Single positivity conditions for spinless fermions on a sawtooth ring of three triangles

The c are fermion operators, and n = c†c. There are N particles. Enclose the lowest eigenvalue E₀ of
  (a) H = 2n₁n₂ + 8n₁n₃ + 8n₁n₅ + 2n₁n₆ + 2n₂n₃ + 2n₃n₄ + 8n₃n₅ + 2n₄n₅ + 2n₅n₆ + (c†₁c₂ + c†₁c₃ + c†₁c₅ − c†₁c₆ − c†₂c₃ + c†₃c₄ + c†₃c₅ − c†₄c₅ + c†₅c₆ + h.c.); N = 4
  (b) H = 4n₁n₂ + 4n₁n₃ + 4n₁n₅ + 4n₁n₆ + 4n₂n₃ + 4n₃n₄ + 4n₃n₅ + 4n₄n₅ + 4n₅n₆ + (c†₁c₂ − c†₁c₃ − c†₁c₅ + c†₁c₆ + c†₂c₃ + c†₃c₄ − c†₃c₅ + c†₄c₅ + c†₅c₆ + h.c.); N = 4

Bounds are rounded outwards (lower ones down, upper ones up). Percentages come from the rounded numbers as printed.

(a) H is unchanged by complex conjugation and the site permutation (1 3 5)(2 4 6). Average the ground state over the group that these generate, and write ≃ between operators that then have equal means. Then H ≃ 6c†₁c₂ + 6c†₁c₃ − 6c†₁c₆ + 6n₁n₂ + 24n₁n₃ + 6n₁n₆. The aim is to write this as a constant plus positive multiples of operators P with ⟨P⟩ ≥ 0. Below, |A|² is A†A. The standard conditions D, Q and G are A†A for A made of cc, c†c† and c†c, while T1 and T2 are A†A + AA† for ccc and c†cc.

With inequalities on single sites and bonds, the operators are
  P₁ = Σn − 4 ≃ −4 + 3n₁ + 3n₂ (mean 0)
  P₂ = (1 − n₁)(1 − n₂) = 1 − n₁ − n₂ + n₁n₂ (Q)
  P₃ = |2n₁(1 − n₂) + c†₁c₂|² = 4n₁ + n₂ − 5n₁n₂ + (2c†₁c₂ + h.c.) ≃ 4n₁ + n₂ + 4c†₁c₂ − 5n₁n₂
  P₄ = n₁n₃ (D)
  P₅ = (1 − n₁)(1 − n₃) = 1 − n₁ − n₃ + n₁n₃ ≃ 1 − 2n₁ + n₁n₃ (Q)
  P₆ = |n₁(1 − n₃) + c†₁c₃|² = n₁ + n₃ − 2n₁n₃ + (c†₁c₃ + h.c.) ≃ 2n₁ + 2c†₁c₃ − 2n₁n₃
  P₇ = (1 − n₁)(1 − n₆) = 1 − n₁ − n₆ + n₁n₆ ≃ 1 − n₁ − n₂ + n₁n₆ (Q)
  P₈ = |2n₁(1 − n₆) − c†₁c₆|² = 4n₁ + n₆ − 5n₁n₆ − (2c†₁c₆ + h.c.) ≃ 4n₁ + n₂ − 4c†₁c₆ − 5n₁n₆
Then 2H ≃ 16P₁ + 27P₂ + 3P₃ + 45P₄ + 15P₅ + 6P₆ + 27P₇ + 3P₈ − 5, so E₀ ≥ −5/2 = −2.5.

Allowing triangles too, the new operators are
  P₉ = |5n₁(1 − n₂) + c†₁c₂|² = 25n₁ + n₂ − 26n₁n₂ + (5c†₁c₂ + h.c.) ≃ 25n₁ + n₂ + 10c†₁c₂ − 26n₁n₂
  P₁₀ = |5n₁(1 − n₆) − c†₁c₆|² = 25n₁ + n₆ − 26n₁n₆ − (5c†₁c₆ + h.c.) ≃ 25n₁ + n₂ − 10c†₁c₆ − 26n₁n₆
  P₁₁ = |c†₁ − 2c†₂ − c†₃|² = 6 − n₁ − 4n₂ − n₃ + (2c†₁c₂ + c†₁c₃ − 2c†₂c₃ + h.c.) ≃ 6 − 2n₁ − 4n₂ + 4c†₁c₂ + 2c†₁c₃ − 4c†₁c₆
  P₁₂ = n₁n₂n₃ + (1 − n₁)(1 − n₂)(1 − n₃) = 1 − n₁ − n₂ − n₃ + n₁n₂ + n₁n₃ + n₂n₃ ≃ 1 − 2n₁ − n₂ + n₁n₂ + n₁n₃ + n₁n₆ (T1)
  P₁₃ = |c₁ + c₃ + c₅|² = n₁ + n₃ + n₅ + (c†₁c₃ + c†₁c₅ + c†₃c₅ + h.c.) ≃ 3n₁ + 6c†₁c₃
  P₁₄ = n₁n₃n₅ + (1 − n₁)(1 − n₃)(1 − n₅) = 1 − n₁ − n₃ − n₅ + n₁n₃ + n₁n₅ + n₃n₅ ≃ 1 − 3n₁ + 3n₁n₃ (T1)
Then 7H ≃ 42P₁ + 3P₉ + 3P₁₀ + 3P₁₁ + 120P₁₂ + 6P₁₃ + 16P₁₄ + 14, so E₀ ≥ 2.

For an upper bound, take the state (unnormalized; a ket lists its sites' occupations, and its own creation operators stand in the order of those sites):
  |111001⟩ + |110110⟩ − 7|110101⟩ − |110011⟩ − 4|011101⟩ − |011011⟩ + 3|010111⟩ on sites 1, 2, 3, 4, 5 and 6, with ⟨c†₁c₂⟩ = ⟨c†₂c₃⟩ = 0, ⟨c†₁c₃⟩ = −29/78, ⟨c†₁c₅⟩ = −11/39, ⟨c†₁c₆⟩ = −1/26, ⟨c†₃c₄⟩ = −5/39, ⟨c†₃c₅⟩ = ⟨c†₄c₅⟩ = ⟨n₅n₆⟩ = 11/78, ⟨c†₅c₆⟩ = −7/78, ⟨n₁n₂⟩ = 2/3, ⟨n₁n₃⟩ = ⟨n₃n₅⟩ = 1/78, ⟨n₁n₅⟩ = 1/39, ⟨n₁n₆⟩ = 17/26, ⟨n₂n₃⟩ = 3/13, ⟨n₃n₄⟩ = 8/39, ⟨n₄n₅⟩ = 5/39
This gives 2·(−29/78) + 2·(−11/39) − 2·(−1/26) + 2·(−5/39) + 2·(−7/78) = −5/3 from the hopping and 2·(2/3) + 16·(1/78) + 8·(1/39) + 2·(17/26) + 2·(3/13) + 2·(8/39) + 2·(5/39) + 2·(11/78) = 58/13 from the interaction. So ⟨H⟩ = 109/39 ≤ 2.7949.

Hence 2 ≤ E₀ ≤ 2.7949, a gap of 48% of the energy that the trial state gains by hopping (1.667). Numerically (uncertified) E₀ ≈ 2.6512, so the lower bound has 82% of the slack.

(b) H is unchanged by complex conjugation and the site permutations (1 3 5)(2 4 6) and (1 3)(4 6). Average the ground state over the group that these generate, and write ≃ between operators that then have equal means. Then H ≃ 12c†₁c₂ − 6c†₁c₃ + 24n₁n₂ + 12n₁n₃.

With inequalities on single sites and bonds, the operators are
  P₁ = Σn − 4 ≃ −4 + 3n₁ + 3n₂ (mean 0)
  P₂ = (1 − n₁)(1 − n₂) = 1 − n₁ − n₂ + n₁n₂ (Q)
  P₃ = |2n₁(1 − n₂) + c†₁c₂|² = 4n₁ + n₂ − 5n₁n₂ + (2c†₁c₂ + h.c.) ≃ 4n₁ + n₂ + 4c†₁c₂ − 5n₁n₂
  P₄ = n₁n₃ (D)
  P₅ = (1 − n₁)(1 − n₃) = 1 − n₁ − n₃ + n₁n₃ ≃ 1 − 2n₁ + n₁n₃ (Q)
  P₆ = |n₁(1 − n₃) − c†₁c₃|² = n₁ + n₃ − 2n₁n₃ − (c†₁c₃ + h.c.) ≃ 2n₁ − 2c†₁c₃ − 2n₁n₃
Then 2H ≃ 24P₁ + 78P₂ + 6P₃ + 21P₄ + 15P₅ + 6P₆ + 3, so E₀ ≥ 3/2 = 1.5.

Allowing triangles too, the new operators are
  P₇ = |5n₁(1 − n₂) + c†₁c₂|² = 25n₁ + n₂ − 26n₁n₂ + (5c†₁c₂ + h.c.) ≃ 25n₁ + n₂ + 10c†₁c₂ − 26n₁n₂
  P₈ = |c†₁ − 2c†₂ + c†₃|² = 6 − n₁ − 4n₂ − n₃ + (2c†₁c₂ − c†₁c₃ + 2c†₂c₃ + h.c.) ≃ 6 − 2n₁ − 4n₂ + 8c†₁c₂ − 2c†₁c₃
  P₉ = n₁n₂n₃ + (1 − n₁)(1 − n₂)(1 − n₃) = 1 − n₁ − n₂ − n₃ + n₁n₂ + n₁n₃ + n₂n₃ ≃ 1 − 2n₁ − n₂ + 2n₁n₂ + n₁n₃ (T1)
  P₁₀ = |c†₁ + c†₃ + c†₅|² = 3 − n₁ − n₃ − n₅ − (c†₁c₃ + c†₁c₅ + c†₃c₅ + h.c.) ≃ 3 − 3n₁ − 6c†₁c₃
Then 81H ≃ 766P₁ + 1092P₂ + 42P₇ + 69P₈ + 972P₉ + 58P₁₀ + 412, so E₀ ≥ 412/81 ≥ 5.0864.

For an upper bound, take the state:
  |111100⟩ + |111001⟩ − 7|110101⟩ + |110011⟩ + |100111⟩ − |011110⟩ + 7|011101⟩ − 7|010111⟩ + |001111⟩ on sites 1, 2, 3, 4, 5 and 6, with ⟨c†₁c₂⟩ = ⟨c†₁c₆⟩ = ⟨c†₂c₃⟩ = ⟨c†₃c₄⟩ = ⟨c†₄c₅⟩ = ⟨c†₅c₆⟩ = −7/153, ⟨c†₁c₃⟩ = ⟨c†₁c₅⟩ = ⟨c†₃c₅⟩ = 50/153, ⟨n₁n₂⟩ = ⟨n₁n₆⟩ = ⟨n₂n₃⟩ = ⟨n₃n₄⟩ = ⟨n₄n₅⟩ = ⟨n₅n₆⟩ = 52/153, ⟨n₁n₃⟩ = ⟨n₁n₅⟩ = ⟨n₃n₅⟩ = 2/153
This gives 12·(−7/153) − 6·(50/153) = −128/51 from the hopping and 24·(52/153) + 12·(2/153) = 424/51 from the interaction. So ⟨H⟩ = 296/51 ≤ 5.8040.

Hence 5.0864 ≤ E₀ ≤ 5.8040, a gap of 29% of the energy that the trial state gains by hopping (2.510). Numerically E₀ ≈ 5.7797, so the lower bound has 97% of the slack.